Two-electron density-matrix bounds for triplet ReO⁺, (12e, 10o)

The bond length is set to 1.63 Å. H is the Coulomb Hamiltonian of 12 electrons in the 10 natural orbitals of a ³A₁ CASSCF/def2-SVP (core potential on Re) solution, with 5 inner orbitals (3 a₁, 1 b₁, 1 b₂) kept full. This finite model is defined by its integrals in double precision, and its lower bounds say nothing about the continuum.

Orbitals (C2v labels; main atomic weights):
1 (a₁): O 2sσ
2 (a₂): Re 5dδ
3 (a₁): σ; O 2p 70%, Re 5d 28%
4 (b₁), 5 (b₂): π; O 2p 70%, Re 5d 29%
6 (a₁): σ on Re; Re 6s 64%, Re 5d 27%
7 (a₁): Re 5dδ
8 (b₁), 9 (b₂): π*; Re 5d 66%, O 2p 27%
10 (a₁): σ*; Re 5d 35%, Re 6s 25%, non-valence 17%

The determinant Φ with occupations |2222211000⟩ and unpaired spins up lies at −151.9330 hartree. E is H's lowest triplet eigenvalue, in millihartree (mEh) from there, and −E will be called the correlation energy. How closely does each positivity condition bound E, and what does it forbid?

Energy bounds are rounded outwards (lower ones down, upper ones up). The gaps and percentages that follow come from the printed numbers, and are rounded down where marked ≥.

⟨H⟩ is linear in the one- and two-electron density matrices (the moments), so its minimum under conditions that every state obeys is a lower bound, here certified in interval arithmetic. The minimizing moments are called the optimum. With annihilators a, occupations n = a†a and their total N, ⟨B†B⟩ ≥ 0 for any linear combination B of monomials aa (D), a†a† (Q) or a†a (G). For aaa (T1) or a†aa (T2), the three-electron terms cancel in ⟨B†B + BB†⟩ ≥ 0. T2′ is ⟨B†B + CC†⟩ ≥ 0, where C is of type a†aa and B adds single annihilators to it. The moments are averaged over the triplet (Ψ's below, too), and obey the sum rules ⟨S²⟩ = 2 and ⟨X(N − 12)⟩ = 0 for X = 1 or a†a. So the 12 electrons form 20 singlet and 46 triplet pairs, and the 8 holes 9 and 19. The 755 distinct moments fill blocks of these sizes.
operators | A₁ | A₂ | B₁ | B₂
D, Q, spin 0 | 22 | 9 | 12 | 12
D, Q, spin 1 | 12 | 9 | 12 | 12
G, spin 0 | 34 | 18 | 24 | 24
G, spin 1 | 34 | 18 | 24 | 24
T1, spin 1/2 | 93 | 73 | 82 | 82
T1, spin 3/2 | 24 | 32 | 32 | 32
T2, spin 1/2 | 284 | 220 | 248 | 248
T2, spin 3/2 | 117 | 105 | 114 | 114

H couples Φ by V = 284 mEh to a function with occupations |2221111110⟩ that lies Δ = 1250 above it, so those two alone reach about Δ/2 − √(V² + Δ²/4) = −61. Full CI (5,154 ³A₁ functions) gives a state Ψ with the leading weights |2222211000⟩ 0.900, |2221111110⟩ 0.019, |2220211200⟩ 0.013, |2222011020⟩ 0.013, |2211211101⟩ 0.013, |2212111011⟩ 0.013 and occupations 1.997, 1.994, 1.951, 1.927, 1.927, 1.004, 0.999, 0.077, 0.077, 0.047. Another triplet lies only about 2.4 mEh higher, so an optimum may resemble a mixture of states more than Ψ. Ψ proves E ≤ −179.92 and is numerically exact, so a lower bound's gap to that is its own slack. Among cheaper upper bounds, CISD (215 functions) gives −159, CISDT (1,123 functions) gives −165.9 and CISDTQ (2,906 functions) gives −177.93, with excitations counted by orbital occupations.

In the ladder, Pauli caps each spin orbital at one electron. An eigenvalue is the least value of a condition's mean square over B with coefficients of norm 1, and the last column has those below −10⁻⁵ of the next two conditions, at each optimum.
conditions | E ≥ | gap | gap over −E | seconds | eigenvalues
D | −10263 | 10083.08 | 5604% | 0.2 | Q −4.9, G −22
D+Pauli | −9452 | 9272.08 | 5153% | 0.2 | Q −1.0, G −9.3
DQ | −1816 | 1636.08 | 909% | 0.2 | G −2.5, T1 −0.50
DG | −254.6 | 74.68 | 42% | 0.3 | Q −0.31, T1 −0.30
DQG | −206.8 | 26.88 | 15% | 0.4 | T1 −0.020, T2 −0.038
DQG+T1 | −200.3 | 20.38 | 11% | 0.9 | T2 −0.025, T2′ −0.028
DQG+T2 | −188.50 | 8.58 | 4.8% | 6.9 | T1 −0.0020, T2′ −0.0073
DQG+T1+T2 | −188.40 | 8.48 | 4.7% | 8.0 | T2′ −0.0071
DQG+T1+T2′ | −182.68 | 2.76 | 1.5% | 9.2 | –

D alone lets orbital 3 [σ] hold 3.93 electrons, and Pauli closes 8.0% of the D gap.

The D+Pauli optimum violates Q, for example on orbital 7 [Re 5dδ]. For B = a†₇↑a†₇↓, B†B = (1−n₇↑)(1−n₇↓) = 1 − n₇↑ − n₇↓ + n₇↑n₇↓ has the mean 0.001 in Ψ, but −1.000 in that optimum. In all, Q closes 82% of the D+Pauli gap. Imposing this inequality alone gives E ≥ −9329, or 1.6% of the gain from Q.

The DQ optimum violates G, for example on orbitals 3 [σ], 7 [Re 5dδ] and 10 [σ*]. Take B₁ = a†₇↑a₃↓ and B₂ = a†₇↑a₁₀↓.
rounded mean of | Ψ | DQ
B₁†B₁ = n₃↓(1−n₇↑) = n₃↓ − n₃↓n₇↑ | 0.488 | −0.034
B₂†B₂ = (1−n₇↑)n₁₀↓ = n₁₀↓ − n₇↑n₁₀↓ | 0.012 | −0.083
B₁†B₂ = (1 − n₇↑)a†₃↓a₁₀↓ | −0.005 | −0.475
The last column's −0.083 for B₂ is already impossible, and the cross term makes it worse. For B = B₁ + B₂, ⟨B†B⟩ = −0.034 − 0.083 − 2×0.475 = −1.067, against 0.490 in Ψ. In all, G closes 98% of the DQ gap. Imposing this 2×2 block alone gains next to nothing. All of G on these 3 orbitals gives E ≥ −1814, or 0.1% of the gain from G.

The DG optimum violates Q, for example on orbital 2 [Re 5dδ]. For B = a†₂↑a†₂↓, B†B = (1−n₂↑)(1−n₂↓) = 1 − n₂↑ − n₂↓ + n₂↑n₂↓ has the mean 0.002 in Ψ, but −0.097 in that optimum. In all, Q closes 64% of the DG gap. Imposing this inequality alone gives E ≥ −253.6, or 2.1% of the gain from Q.

The DQG optimum violates T1, for example on orbitals 3 [σ], 6 [σ on Re] and 10 [σ*]. For B = a₁₀↑a₆↑a₃↑ (braces are anticommutators), {B†, B} = n₃↑n₆↑n₁₀↑ + (1−n₃↑)(1−n₆↑)(1−n₁₀↑) = 1 − n₃↑ − n₆↑ − n₁₀↑ + n₃↑n₆↑ + n₃↑n₁₀↑ + n₆↑n₁₀↑ has the mean 0.001 in Ψ, but −0.006 in that optimum. In all, T1 closes 24% of the DQG gap. Imposing this inequality alone gives E ≥ −206.6, or 3.1% of the gain from T1. All of T1 on these 3 orbitals gives E ≥ −206.4, or 6.2% of that gain.

The DQG optimum violates T2, for example on orbitals 3 [σ], 6 [σ on Re] and 10 [σ*]. Take B₁ = a†₃↓a₆↑a₃↑ and B₂ = a†₁₀↓a₁₀↑a₆↑.
rounded mean of | Ψ | DQG
{B₁†, B₁} = n₃↑(1−n₃↓)n₆↑ + (1−n₃↑)n₃↓(1−n₆↑) = n₃↓ − n₃↑n₃↓ + n₃↑n₆↑ − n₃↓n₆↑ | 0.016 | 0.020
{B₂†, B₂} = n₆↑n₁₀↑(1−n₁₀↓) + (1−n₆↑)(1−n₁₀↑)n₁₀↓ | 0.015 | 0.004
{B₁†, B₂} = −[n₆↑ + (1−n₆↑)]a†₃↑a†₁₀↓a₁₀↑a₃↓ = −a†₃↑a†₁₀↓a₁₀↑a₃↓ | 0.013 | 0.015
In the last column the cross term's size exceeds the Cauchy–Schwarz limit √(0.020×0.004) = 0.009. For B = B₁ − 2B₂, ⟨B†B + BB†⟩ = 0.020 + 4×0.004 − 4×0.015 = −0.024, against 0.024 in Ψ. In all, T2 closes 68% of the DQG gap. Imposing this 2×2 block alone gains next to nothing. All of T2 on these 3 orbitals gives E ≥ −206.6, or 1.1% of the gain from T2.

The DQG+T1 optimum violates T2, for example on orbitals 1 [O 2sσ] and 2, 7 [Re 5dδ]. Take B₁ = a†₁↓a₂↓a₂↑ and B₂ = a†₁↓a₇↓a₇↑.
rounded mean of | Ψ | DQG+T1
{B₁†, B₁} = (1−n₁↓)n₂↑n₂↓ + n₁↓(1−n₂↑)(1−n₂↓) = n₁↓ − n₁↓n₂↑ − n₁↓n₂↓ + n₂↑n₂↓ | 0.0033 | 0.0042
{B₂†, B₂} = (1−n₁↓)n₇↑n₇↓ + n₁↓(1−n₇↑)(1−n₇↓) | 0.0012 | 0.0009
{B₁†, B₂} = [(1−n₁↓) + n₁↓]a†₂↑a†₂↓a₇↓a₇↑ = a†₂↑a†₂↓a₇↓a₇↑ | 0.0000 | 0.0030
In the last column the cross term's size exceeds the Cauchy–Schwarz limit √(0.0042×0.0009) = 0.0019. For B = B₁ − 2B₂, ⟨B†B + BB†⟩ = 0.0042 + 4×0.0009 − 4×0.0030 = −0.0042, against 0.0081 in Ψ. In all, T2 closes 58% of the DQG+T1 gap. Imposing this 2×2 block alone gains next to nothing. All of T2 on these 3 orbitals gains next to nothing.

T2′ closes 67% of the DQG+T1+T2 gap. Its eigenvalue −0.0071 at that optimum belongs to B = 0.71 a₈↑ − 0.49 a₄↑ + 0.12 n₄↓a₄↑ + 0.12 a†₅↑a₇↑a₂↑ + …

The optima's moments, here and above, are uncertified. In this selection, n with no arrow counts both spins, and S is an orbital's spin.
rounded mean of | Ψ | DQG+T1+T2′ | DQG+T1 | DQG | DQ
n₁ | 1.997 | 1.997 | 1.995 | 1.995 | 1.617
n₂ | 1.994 | 1.946 | 1.649 | 1.616 | 1.000
n₃ | 1.951 | 1.949 | 1.945 | 1.944 | 1.299
n₄, n₅ | 1.927 | 1.923 | 1.914 | 1.910 | 1.409
n₆ | 1.004 | 1.006 | 1.031 | 1.084 | 1.483
n₇ | 0.999 | 1.041 | 1.279 | 1.258 | 1.000
n₈, n₉ | 0.077 | 0.083 | 0.109 | 0.114 | 1.091
n₁₀ | 0.047 | 0.049 | 0.055 | 0.054 | 0.603
a†₈↑a†₈↓a₄↓a₄↑ | −0.119 | −0.122 | −0.137 | −0.140 | −0.087
a†₁₀↑a†₁₀↓a₃↓a₃↑ | −0.080 | −0.082 | −0.090 | −0.092 | −0.182
a†₈↑a†₈↓a₂↓a₂↑ | −0.026 | −0.028 | −0.029 | −0.063 | 0.000
S₆·S₇ | 0.248 | 0.239 | 0.171 | 0.165 | −0.035
S₄·S₈ | −0.023 | −0.022 | −0.022 | −0.020 | −0.009

So −182.68 ≤ E ≤ −179.92. CISD provably holds at least 159/206.8 ≥ 76.8% of the correlation energy by DQG, and 159/182.68 ≥ 87.0% by DQG+T1+T2′.